Thermal correlation of the spin-½ Ising antiferromagnet in a tilted field on the triangular tube at T = 8

The infinite triangular tube has sites A, B and C in each cell (x). With a bare letter meaning cell 0, the bonds of type 1 are the translates of A–A(1), B–B(1) and C–C(1); those of type 2 are the translates of A–B, A–C and B–C. Each site has Pauli matrices X, Y, Z, and H is the sum of ZᵢZⱼ over bonds of type 1, 2 ZᵢZⱼ over bonds of type 2 and −Xᵢ − 2 Zᵢ over sites. Bound ⟨Z₁Z₂⟩, where spin 1 is on A and spin 2 is on B, in any equilibrium state at temperature T = 8 that has all of H's symmetries.

Bounds are rounded outwards (lower ones down, upper ones up), unless marked "about". Gaps come from the printed numbers.

In equilibrium no local operator a can lower the free energy, which gives the energy–entropy balance ⟨a†[H,a]⟩/T ≥ ⟨a†a⟩ ln(⟨a†a⟩/⟨aa†⟩). The right side is convex, and so at least its tangent (1 + t)⟨a†a⟩ − c⟨aa†⟩ whenever c ≥ eᵗ.

Number the nearby sites 3 = A(1), 4 = A(−1), 5 = C, 6 = B(1), 7 = B(−1). Then [H, X₁] = 2iY₁Z₃ + 2iY₁Z₄ + 4iY₁Z₂ + 4iY₁Z₅ − 4iY₁ and [H, Z₁] = 2iY₁, and so on. Symmetry, with complex conjugation, reduces the averages needed below to m₁ = ⟨Z₁Z₂⟩, m₂ = ⟨Z₁⟩, m₃ = ⟨X₁⟩, m₄ = ⟨X₁Z₂⟩, m₅ = ⟨Z₁Z₃⟩, m₆ = ⟨Z₁Z₂Z₃⟩, m₇ = ⟨Z₁Z₂Z₅⟩, m₈ = ⟨Z₂Z₃⟩ and m₉ = ⟨X₁Z₃⟩. Each inequality is scaled to whole numbers.

For a lower bound:
The positive operator (1 + Z₂Z₅)(1 + Z₁Z₅) gives 1 + 3m₁ ≥ 0.
So m₁ ≥ −1/3.

For an upper bound:
a = X₂ + iY₂ − Z₁X₂ − iZ₁Y₂ has ⟨a†a⟩ = 4 + 4m₁ − 8m₂, ⟨aa†⟩ = 4 − 4m₁ and ⟨a†[H,a]⟩ = −32 − 64m₁ + 96m₂ + 8m₃ − 8m₄ − 16m₅ + 16m₆ + 16m₇ − 16m₈, and with t = −1/4, c = 11/14 gives −27 − 99m₁ + 126m₂ + 7m₃ − 7m₄ − 14m₅ + 14m₆ + 14m₇ − 14m₈ ≥ 0.
a = X₂ − iY₂ − Z₂ has ⟨a†a⟩ = 3 + 2m₂ + 2m₃, ⟨aa†⟩ = 3 − 2m₂ − 2m₃ and ⟨a†[H,a]⟩ = 12 − 16m₁ − 14m₂ + 8m₃ − 8m₄ − 8m₅ − 4m₉, and with t = 1/2, c = 5/3 gives 24 − 24m₁ − 97m₂ − 64m₃ − 12m₄ − 12m₅ − 6m₉ ≥ 0.
a = X₂ − iY₂ + Z₁X₂ − iZ₁Y₂ has ⟨a†a⟩ = 4 + 4m₁ + 8m₂, ⟨aa†⟩ = 4 − 4m₁ and ⟨a†[H,a]⟩ = −32m₁ − 32m₂ + 8m₃ + 8m₄ − 16m₅ − 16m₆ − 16m₇ − 16m₈, and with t = 1/2, c = 5/3 gives 2 − 50m₁ − 48m₂ + 3m₃ + 3m₄ − 6m₅ − 6m₆ − 6m₇ − 6m₈ ≥ 0.
The positive operator (1 + Z₂Z₃)(1 + Z₁Z₃) gives 1 + m₁ + m₅ + m₈ ≥ 0.
Stationarity, ⟨[H, Y₂]⟩ = 0, gives m₂ − 2m₃ + 4m₄ + 2m₉ = 0.
Added with weights 11, 2, 25, 300, 7, these make 101 − 2087m₁ − m₂ + 10m₃ + 2m₄ − 28m₅ + 4m₆ + 4m₇ − 4m₈ + 2m₉ ≥ 0. As no m exceeds 1 in size, m₁ ≤ 156/2087, about 0.075.

Imposing this for every a on k connected sites, at 12 equally spaced t up to ±1.1, with stationarity and positive density matrices on k + 1 sites, is a semidefinite program. Gaps are relative to the size of a 14-site cluster's uncertified −0.17.
k | shapes of k sites | unknown averages | m₁ ≥ | m₁ ≤ | gap | time
1 | 1 | 10 | −0.999 | 0.393 | 819% | 0.05 s
2 | 2 | 48 | −0.334 | −0.061 | 161% | 0.2 s
3 | 3 | 307 | −0.203 | −0.126 | 45% | 8 s

At k = 3, the range is [−0.334, 0.985] without the balance inequalities, [−0.318, −0.116] with only the negative t, [−0.204, −0.102] with only the positive t, and [−0.212, −0.123] with four t up to ±0.9. Leaving out stationarity gives [−0.206, −0.121]. At other temperatures, with the t spaced to suit, it is [−0.058, −0.052] at T = 32, [−0.112, −0.087] at T = 16, [−0.287, −0.152] at T = 4 and [−0.321, −0.163] at T = 2.